Entropy of a three-state model with anisotropic exclusions on the square lattice

Each site of the infinite square lattice is in one of the states a, b, c. Neighbours along x may not form the pairs ac, bb or cc, and neighbours along y may not form the pair bc, in either order. All allowed configurations have weight 1. Bound κ = lim Z^(1/N), where Z sums these weights on a rectangle of N sites with free boundaries. The entropy per site is ln κ.

Bounds are rounded outwards (lower ones down, upper ones up). Gaps and percentages come from the printed numbers.

Let λₙ and μₙ be the growth factors of Z per row on an open strip and on a cylinder, with rows of n sites along y. Building Z column by column instead uses a matrix S that is symmetric, because the weights are mirror symmetric. Rayleigh's principle for S, with half of a strip as trial vector, gives κ^(n−m) ≥ λₙ/λₘ for odd m < n, and tr Sⁿ gives κⁿ ≤ μₙ for even n (Calkin–Wilf).

Each growth factor is the top eigenvalue of a transfer matrix T. Rows equivalent under spatial symmetry form one class. Entry (i, j) sums the weights of all rows of class j that can follow one of class i. Rows that are forbidden, or that nothing can follow, are left out.

Strip of 1, on a, b, c: T = [1 1 0; 1 0 1; 0 1 0] has the characteristic factor x³ − x² − 2x + 1, so λ₁ ≈ 1.8019.
Strip of 2, on aa, ab, ac, bb, cc: T = [1 2 0 1 0; 1 1 1 0 0; 0 1 0 1 0; 1 0 2 0 1; 0 0 0 1 0] maps (49, 34, 22, 34, 11) to (151, 105, 68, 104, 34), so 104/34 ≤ λ₂ ≤ 34/11. Numerically, λ₂ ≈ 3.0815. Closing it changes nothing, so μ₂ = λ₂.
Strip of 3, on aaa, aab, aac, aba, abb, aca, acc, bab, bac, bbb, cac, ccc: T = [1 2 0 1 2 0 0 1 0 1 0 0; 1 1 1 1 1 0 0 0 1 0 0 0; 0 1 0 0 1 0 0 1 0 1 0 0; 1 2 0 0 0 1 0 1 0 0 0 0; 1 1 1 0 0 1 1 0 1 0 0 0; 0 0 0 1 2 0 0 0 0 1 0 0; 0 0 0 0 1 0 0 0 0 1 0 0; 1 0 2 1 0 0 0 0 0 0 1 0; 0 1 0 0 1 0 0 0 1 0 0 0; 1 0 2 0 0 1 2 0 0 0 1 1; 0 0 0 0 0 0 0 1 0 1 0 0; 0 0 0 0 0 0 0 0 0 1 0 0] maps (44, 30, 20, 28, 26, 20, 10, 23, 13, 26, 9, 5) to (233, 161, 105, 147, 137, 106, 52, 121, 69, 138, 49, 26), so 52/10 ≤ λ₃ ≤ 49/9. Numerically, λ₃ ≈ 5.2966.
Cylinder of 3, on aaa, aab, aac, abb, acc, bbb, ccc: T = [1 3 0 3 0 1 0; 1 2 1 1 0 0 0; 0 1 0 2 0 1 0; 1 1 2 0 1 0 0; 0 0 0 1 0 1 0; 1 0 3 0 3 0 1; 0 0 0 0 0 1 0] maps (58, 37, 26, 31, 13, 36, 7) to (298, 189, 135, 160, 67, 182, 36), so 182/36 ≤ μ₃ ≤ 135/26. Numerically, μ₃ ≈ 5.1351.
Cylinder of 4, on aaaa, aaab, aaac, aabb, aacc, abab, abac, abbb, acac, accc, bbbb, cccc: T = [1 4 0 4 0 2 0 4 0 0 1 0; 1 3 1 2 0 1 1 1 0 0 0 0; 0 1 0 2 0 1 0 3 0 0 1 0; 1 2 2 1 1 0 2 0 0 0 0 0; 0 0 0 1 0 0 0 2 0 0 1 0; 1 2 2 0 0 1 0 0 1 0 0 0; 0 1 0 2 0 0 1 1 0 0 0 0; 1 1 3 0 2 0 1 0 1 1 0 0; 0 0 0 0 0 1 0 2 0 0 1 0; 0 0 0 0 0 0 0 1 0 0 1 0; 1 0 4 0 4 0 0 0 2 4 0 1; 0 0 0 0 0 0 0 0 0 0 1 0] maps (247, 155, 112, 125, 55, 107, 67, 114, 53, 28, 131, 15) to (2168, 1362, 985, 1095, 484, 941, 586, 996, 466, 245, 1148, 131), so 131/15 ≤ μ₄ ≤ 484/55. Numerically, μ₄ ≈ 8.7736.

Each eigenvalue lies between a Rayleigh quotient and the largest ratio (Tv)ᵢ/vᵢ of a positive vector (Collatz–Wielandt), and what follows uses those enclosures unrounded, or the exact values. The table takes the best m, and gives the least gap so far in ln κ over the entropy, Δ ≈ 0.542 per site.
n | m | κ ≥ | κ ≤ | gap/Δ | time
2 | 1 | 1.7101 | 1.7555 | 4.8% | <0.01 s
3 | 1 | 1.7144 | – | 4.4% | <0.01 s
4 | 3 | 1.7188 | 1.7211 | 0.25% | <0.01 s
5 | 3 | 1.7188 | – | 0.25% | <0.01 s
6 | 5 | 1.71889 | 1.71918 | 0.031% | 0.01 s
7 | 5 | 1.71889 | – | 0.031% | <0.01 s
8 | 7 | 1.718899 | 1.718943 | 0.0047% | 0.09 s
9 | 7 | 1.718899 | – | 0.0047% | 0.09 s
10 | 9 | 1.7188998 | 1.7189074 | 0.00082% | 2 s
11 | 9 | 1.7188998 | – | 0.00082% | 2 s
12 | 11 | 1.7188998 | 1.7189013 | 0.00016% | 17 s

Strips and cylinders with rows along x give 1.7178 ≤ κ ≤ 1.7242 up to n = 8.

Altogether 0.54168443 ≤ ln κ ≤ 0.54168531. Averaging each interaction independently, like Pauling, gives κ ≈ 3 × 7/9 × 5/9 = 1.2963, whose logarithm lies 52% of Δ below the lower bound.